Searching for the best lower bound from a fixed number of operators: 6 electrons in 4 orbitals of the anion C[CH-]C#N

The anion C₃H₄N⁻ (SMILES C[CH-]C#N, with its heavy atoms numbered from the left). Bond lengths in Å: C2–C3 1.35; C3–N 1.18. We keep 6 electrons in 4 localized RHF/6-31G orbitals, and freeze the other 24. Filled in the mean field: 1 = sp(N), 2 = π(C3–N), 3 = π(C2–C3). Empty: 4 = π*(C2–C3–N).

Let a_p and b_p remove an up and a down electron from orbital p, and E_pq = a_p†a_q + b_p†b_q. Then H = Σ h_pq E_pq + ½ Σ (pq|rs) (E_pq E_rs − δ_qr E_ps) is defined by these rounded integrals, with h_pq = h_qp and (pq|rs) = (qp|rs) = (rs|pq). Any others are set to zero. That can drop small repulsion integrals. With that and the rounding, this H is only a model of the active space. Energies are in millihartree.
h11 = −2498, h22 = −2246, h33 = −1502, h44 = −1630, h12 = −3, h13 = −4, h14 = −2, h23 = −62, h24 = −234, h34 = 193
(11|11) = 745, (11|22) = 525, (11|33) = 202, (11|44) = 404, (22|22) = 543, (22|33) = 260, (22|44) = 461, (33|33) = 484, (33|44) = 369, (44|44) = 501
(12|12) = 59, (13|13) = 3, (14|14) = 37, (23|23) = 15, (24|24) = 120, (34|34) = 78
(11|14) = −3, (11|23) = −28, (11|24) = 155, (11|34) = −72, (22|24) = 77, (22|34) = −83, (33|14) = 2, (33|23) = 9, (33|24) = −63, (33|34) = 72, (44|14) = 3, (44|23) = 24, (44|24) = −22, (44|34) = −53
(12|13) = −12, (12|14) = 43, (12|24) = 2, (13|14) = −10, (23|24) = −35, (23|34) = −17, (24|34) = −3

E₀ is the lowest energy of this finite-basis H for 6 electrons with total spin 0. ⟨H⟩ is linear in the moments γ_pq = ⟨E_pq⟩ and Γ(pq|rs) = ⟨E_pq E_rs⟩ − δ_qr γ_ps, the spin-free one- and two-electron reduced density matrices (RDMs). As H is real, we can take the state to be real, with γ_pq = γ_qp and Γ(pq|rs) = Γ(rs|pq) = Γ(qp|sr). Minimizing ⟨H⟩ over all values of the moments that meet a chosen set of necessary conditions is a semidefinite program, and gives a lower bound (the variational 2-RDM method, or bootstrap).

Our operators are the excitations E_pq, the triplet excitations M_pq = √6 b_p†a_q, the singlet pairs S_pq = b_q a_p + b_p a_q, the triplet pairs T_pq = √6 a_q a_p, the hole pairs S† and T†, and c_p = √2 a_p and c†. The square roots only clear fractions. Averaging a state over all directions of its spin leaves γ and Γ unchanged, so we always do so, for trial states too. Then γ and Γ determine the averages of our operators' products. Normal ordering gives
⟨S_pq†S_rs⟩ = Γ(pr|qs) + Γ(ps|qr)
⟨T_pq†T_rs⟩ = Γ(pr|qs) − Γ(ps|qr)
For holes, add 2δ_pq w_rs + 2δ_rs w_pq − δ_ps w_rq − δ_rq w_ps to each Γ(pq|rs), where w = δ − γ.

The N-representability conditions that we impose are:
- Sum rules, two for the number of electrons and one for the total spin: Σ γ_pp = 6, Σ_r Γ(pq|rr) = 5γ_pq and Σ_r Γ(pr|rq) = −γ_pq.
- Box bounds: 0 ≤ γ_pp ≤ 2, 0 ≤ Γ(pp|qq) ≤ 4, and any other γ is within ±1 and Γ within ±2.
- ⟨A†A⟩ ≥ 0 for each single operator A above.
- The square O†O has ⟨O†O⟩ ≥ 0 for every real combination O of the operators in a chosen basis, so that their moment matrix ⟨A†B⟩ is positive semidefinite. It has a block for each type of operator, and the constant 1 counts as type E. Complete blocks give the P (S, T), Q (S†, T†) and G (E, M) conditions. With only two holes, Q alone would already be exact.

This H is small enough to diagonalize, so we do that first. To make a trial state, we take the main kets of the exact lowest state, and optimize and round their amplitudes. This trial state, which we don't normalize, gives an upper bound. In its kets, pq creates the singlet pair a_p†b_q† + a_q†b_p†, and pp creates a_p†b_p†.
ψ = 100|11 22 33⟩ − 11|11 33 44⟩ − 7|11 22 44⟩ − 2|11 23 44⟩ − 2|11 24 33⟩ − 2|22 33 44⟩
Its energy is U ≈ −6945.890, and its correlation energy, counted from its first ket, is 20. The orbitals hold 2.00, 1.97, 1.99 and 0.04 electrons. By the gap we mean U minus the lower bound, and by a gain or loss a rise or fall of the lower bound. We also solve with complete blocks beforehand, and use that bound and E₀ to judge our progress and decide when to stop.

We start with these operators in the basis:
Complete blocks: M
The bound is then −7105.9.

We may add 8 operators, and want the smallest gap. We first choose them greedily. At each step we look for single operators or small groups that would rule out the current minimizer, and shortlist them, mainly by cheap estimates that use ψ. We try each candidate by solving again, and keep the one that raises the bound most per operator. Those that we show or work through are picked afterwards: the winner, and a sample that favours large gains and violations. Choices are made before rounding, and ties or very near ties are broken arbitrarily. Gains, losses and computed bounds follow from the rounded gaps, so a very small gain or loss shows as zero. Moments, matrix entries, weights and other diagnostics are each rounded from unrounded values, so they can disagree in the last digits, or show as zero when small. Numbers are computed in floating point unless they are called proved. Proved bounds are rounded outwards, and the windows between them come from the printed numbers, as do percentages. By the minimizer we mean the optimal moments, taken near their analytic centre if they aren't unique.

The dual solution is a certificate: it writes ⟨H⟩ as the bound plus nonnegative terms, such as weighted squares. A term's slack is its value in ψ, so the slacks add up to the gap and show where the bound, or ψ, falls short. In a tight certificate, an operator's square can therefore have a large weight only if the operator nearly annihilates ψ. A certificate's split into squares isn't unique, so squares that we quote in different places can come from different splits. In tables, O combines the new operators, and perhaps some already in the basis, so that its square has a negative average at the minimizer.

Step 1. The gap is 160.0. We try 23 candidates, and show 9.
add | O | ⟨O†O⟩ | in ψ | gain
E32, E34 | E32 + E34 | −1.8 | 0.02 | 92.9
S11†, S24† | S11† + S24† | −1.9 | 0 | 86.8
S22†, S33† | S33† + 0.6 S22† | −0.73 | 0.073 | 41.7
S24†, S33† | S24† − S33† | −1.9 | 0.03 | 110.3
S24†, S34† | S24† + S34† | −1.0 | <0.01 | 92.2
S33†, S34† | S33† + S34† | −2.1 | 0.02 | 145.2
T12†, T13† | T12† − T13† | −3.0 | 0 | 134.7
T12†, T14† | T12† + T14† | −5.7 | 0 | 150.3
T23†, T34† | T23† + T34† | −5.7 | 0 | 150.3
We keep T12† and T14†. The new certificate has T12† in the square of T12† + 0.09 T14†, with weight 912, and its cross terms with T12† supply 159 of the coefficient 310 of Γ(11|24) in ⟨H⟩.

If a square averages to −v at the minimizer, forcing it up to zero should raise the bound by about kv²/2, where k is its stiffness. A new operator often gains more than that, since it allows other squares too. One extra solve gives the stiffness of every square: 1/k = gᵀ(∇²Φ)⁻¹g, where g is the gradient of that average with respect to the independent moments, and Φ = −μ Σ log det is the interior-point solver's barrier, summed over the blocks and scalar inequalities, at the central path's point with μ = gap/200. These estimates can be a poor guide, so we leave them out of a step's table, or its set of worked examples, if that has an estimate far above the gap.

Step 2. The gap is 9.74. We try 22 candidates, and show 9.
Terms with most slack, taking at most one from each block: the square of M34 + 0.86 M24 + 0.54 M32 + 0.46 M22 + … with weight 58 has 2.6; the square of S33† with weight 80 has 1.5.
The minimizer has Γ(33|33) = 1.918 (1.99 in ψ), Γ(11|11) = 1.958 (2.00 in ψ), Γ(13|13) = −0.013 (0.003 in ψ; coefficient 3 in ⟨H⟩, counting every term with this moment), γ11 = 1.979 and γ33 = 1.959. For O = S11† + S33†,
⟨O†O⟩ = [4 − 4γ11 + 2Γ(11|11)] + [4 − 4γ33 + 2Γ(33|33)] + 4Γ(13|13) = 0.000 + 0.000 − 0.052 = −0.052, against 0.032 in ψ.
Adding S11† and S33† would give the enlarged matrix the lowest eigenvalue −0.025, whose eigenvector's square has stiffness 2900, which suggests a gain of 0.91. They gain 0.92.
Other candidates:
add | lowest eigenvector of the enlarged matrix | eigenvalue −v | eigenvector's square in ψ | k | kv²/2 | gain
S11†, S22†, S44† | 0.7 S22† + 0.6 S11† + 0.1 S44† | −0.12 | 0.010 | 740 | 5.3 | 7.95
S12†, S14† | 0.8 S12† + 0.6 S14† | −0.018 | 0 | 5400 | 0.87 | 1.57
S22†, S24† | 0.9 S24† + 0.4 S22† | −0.0083 | 0.0021 | 9200 | 0.32 | 0.71
S22†, S33†, S44† | 0.7 S33† + 0.7 S22† + 0.2 S44† | −0.14 | 0.017 | 650 | 6.4 | 7.66
S22†, S44† | S22† + 0.1 S44† | −0.043 | 0.0057 | 2200 | 2.0 | 2.60
S33†, S44† | S33† + 0.1 S44† | −0.065 | 0.014 | 2400 | 5.1 | 6.58
T13† | 0.7 T13† − 0.5 T14† − 0.5 T12† | −0.035 | 0 | 1100 | 0.67 | 1.29
T34† | 0.7 T14† − 0.7 T34† + … | −0.0042 | 0 | 640 | 0.01 | 0.01
We keep S33† and S44†. To see why S33† and S44† go together, note that S33†|11 22 44⟩ = S44†|11 22 33⟩. These kets have amplitudes −7 and 100 in ψ, so they cancel in S33† + 0.07 S44†. Its square averages to 0 in ψ, against 0.019 for S33† alone. The new certificate has S44† in the square of S33† + 0.08 S44†, with weight 190, and its cross terms with S44† supply 61 of the coefficient 78 of Γ(34|34) in ⟨H⟩.

Step 3. The gap is 3.16. We try 14 candidates, and show 8.
Slack in each block or other part of the certificate, leaving out any that rounds to zero: M 3.07, S† 0.09.
The minimizer has Γ(13|13) = −0.009 (0.003 in ψ; coefficient 3 in ⟨H⟩), Γ(33|33) = 1.963 (1.989 in ψ), Γ(11|11) = 1.984 (1.999 in ψ), γ11 = 1.991, γ33 = 1.975, γ44 = 0.07, Γ(14|14) = −0.09, Γ(34|34) = −0.16 and Γ(44|44) = 0.07. For O = S11† + 0.9 S33† + 0.1 S44†,
⟨O†O⟩ = [4 − 4γ11 + 2Γ(11|11)] + 0.81[4 − 4γ33 + 2Γ(33|33)] + 0.01[4 − 4γ44 + 2Γ(44|44)] + 3.6Γ(13|13) + 0.4Γ(14|14) + 0.36Γ(34|34) = 0.004 + 0.021 + 0.039 − 0.032 − 0.036 − 0.058 = −0.062, against 0.0011 in ψ.
Adding S11† would give eigenvalue −0.034 and stiffness 1600, so we expect 0.92. It gains 1.01.
Other candidates:
add | eigenvector | −v | in ψ | k | kv²/2 | gain
S11†, S22† | 0.6 S22† + 0.5 S11† + 0.5 S33† + 0.1 S44† | −0.10 | 0.003 | 520 | 2.6 | 2.93
S22† | 0.7 S22† + 0.7 S33† + 0.1 S44† | −0.062 | 0.0012 | 790 | 1.5 | 1.08
S24† | 0.7 S24† − 0.7 S33† − 0.07 S44† | −0.033 | 0.0004 | 1900 | 1.0 | 1.04
S34† | 0.7 S34† + 0.7 S33† + 0.05 S44† | −0.022 | <0.0001 | 2200 | 0.53 | 1.17
T13† | 0.7 T13† − 0.6 T14† − 0.4 T12† | −0.012 | 0 | 910 | 0.07 | 0.11
T23† | 0.7 T23† + 0.6 T14† − 0.3 T12† | −0.0023 | 0 | 410 | <0.01 | 0.00
T24† | 0.7 T24† + 0.7 T12† − 0.2 T14† | −0.0034 | 0 | 1000 | 0.01 | 0.01
We keep S11† and S22†. Note that S22†|11 33 44⟩ = S44†|11 22 33⟩. These kets have amplitudes −11 and 100 in ψ, so they cancel in S22† + 0.11 S44†. Its square averages to 0 in ψ, against 0.047 for S22† alone. The new certificate has S22† in the square of S22† + 0.19 S11† + 0.18 S33† + 0.13 S44†, with weight 215, and its cross terms with S22† supply 112 of the coefficient 120 of Γ(24|24) in ⟨H⟩.

With 6 operators added, the bound is −6946.124 and the gap is 0.234. We stop here, because the gap is already small enough. From now on we allow only 6 operators, instead of 8.

Later choices can make earlier ones redundant, so we next try swaps. We take out each of the added operators in turn, try up to 20 likely others in its place, and list the best of them. For up to seven rounds we make the best swap, unless it gains very little. After the first round, a table may show only the best swap and a random sample of the others.

Swap 1. The gap is 0.234.
take out | gap without it | put in | gap then
S11† | 2.081 | S34† | 1.458
S22† | 2.153 | S34† | 1.227
S33† | 1.786 | T13† | 1.283
S44† | 6.96 | S34† | 5.94
T12† | 8.61 | S34† | 0.208
T14† | 8.61 | T13† | 0.175
Without T14†, the minimizer has Γ(12|31) = −0.32 (−0.01 in ψ; coefficient −24 in ⟨H⟩) and Γ(11|22) = 3.32 (3.95 in ψ). For A = T12† and B = T13†,
⟨A†A⟩ = 6 − 3γ11 − 3γ22 + Γ(11|22) − Γ(12|21) = 0
⟨A†B⟩ = −3γ23 + Γ(11|23) − Γ(12|31) = 0.54, ⟨B†B⟩ = 6 − 3γ11 − 3γ33 + Γ(11|33) − Γ(13|31) = 0
So O = A − B has ⟨O†O⟩ = −1.1, against 0 in ψ.
We swap T14† for T13†.

Swap 2. The gap is 0.175.
Terms with most slack: the square of M44 − 0.91 M24 − 0.27 M32 − 0.23 M23 + … with weight 60 has 0.096.
take out | gap without it | put in | gap then
S11† | 4.94 | T14† | 1.603
S22† | 10.59 | S24† | 1.462
S33† | 7.19 | T14† | 1.283
S44† | 9.15 | T14† | 6.30
T12† | 8.61 | S34† | 0.208
T13† | 8.61 | S34† | 0.208
These swaps would gain very little, if anything, so we stop.

A greedy search favours the blocks that it has already opened. So for each block that lacks more than 4 operators at the start, we also try filling it first, and using the others only once it stops gaining. In both stages we undo any last steps that gain little per operator. These are the operators picked, with the gap after each:
Block E first: E12 and E14 → 44.4; E13 → 32.7; E11, E24 and E33 → 15.15.
Block S first: we find no operator or small group in it that is worth adding.
Block S† first: S33† and S34† → 14.79; S44† → 6.36; S11† and S22† → 0.208; S23† → 0.155.
Block T first: we find no operator or small group in it that is worth adding.
Block T† first: T12† and T14† → 9.74; T13† → 8.45; S33† and S44† → 3.05; S34† → 1.532.
We also try a beam search, with a tighter shortlist. It extends each basis by only its most promising candidates, and keeps the best four such bases of each size, counting those with equal gaps as one. It picks these, with the gap after each: S33† and S34† → 14.79; S44† → 6.36; S11† and S22† → 0.208; S23† → 0.155.

We can also work downwards, by completing blocks and then repeatedly dropping the new operators that the certificate needs least, until few enough are left:
blocks completed | new operators | gap with them all | left after pruning | gap
S† | 10 | 0.154 | S22†, S23†, S24†, S33†, S34†, S44† | 1.758
all | 57 | 0.153 | S22†, S23†, S24†, S33†, S34†, S44† | 1.758
We also try completing block E or block S, but even that doesn't beat the greedy choice, so we don't prune them.

The best choice that we kept is S11†, S22†, S23†, S33†, S34† and S44†, with a gap of 0.155 against the greedy 0.234. It has 4 operators in common with the greedy choice.

Completing every block, which gives all of P, Q and G, would leave a gap of 0.153. Adding the T1 and T2 conditions as well, ⟨O†O + OO†⟩ ≥ 0 for every cubic O, would leave 0.153.

The sum-of-squares certificate for the conditions that we chose, rounded to rational numbers and verified in exact arithmetic, proves E₀ ≥ −6946.045. These are some of its main squares:
weight | operator | slack
204 | S33† + 0.39 S34† + 0.07 S44† + 0.04 S22† + … | 0.003
178 | M22 + 0.42 M33 − 0.29 M24 + 0.17 M32 + … | 0.010
123 | M12 − 0.72 M14 + 0.22 M13 + 0.18 M21 + … | 0.019
118 | M24 − 0.34 M33 − 0.12 M42 − 0.08 M44 + … | 0.020
56 | S22† + 0.8 S11† + 0.17 S23† + 0.13 S44† | 0.003
35 | M34 + 0.35 M32 + 0.2 M23 − 0.07 M43 + … | 0.011
Since S33† puts an electron into the nearly full π(C2–C3), it nearly annihilates ψ, and its square averages to only 0.019 there.
Since M24 puts an electron into the nearly full π(C3–N), it nearly annihilates ψ, and its square averages to only 0.074 there.
Note that M24|11 33 44⟩ = −M42|11 22 33⟩. These kets have amplitudes −11 and 100 in ψ, so they cancel in M24 − 0.11 M42. Its square averages to 0.0024 in ψ, against 0.074 for M24 alone.

With the trial state, we have proved −6946.045 ≤ E₀ ≤ −6945.889, a window of 0.156, or 0.78% of ψ's correlation energy. Our earlier diagonalization gave E₀ ≈ −6946.043, so the lower bound is off by 0.002 and the upper by 0.154.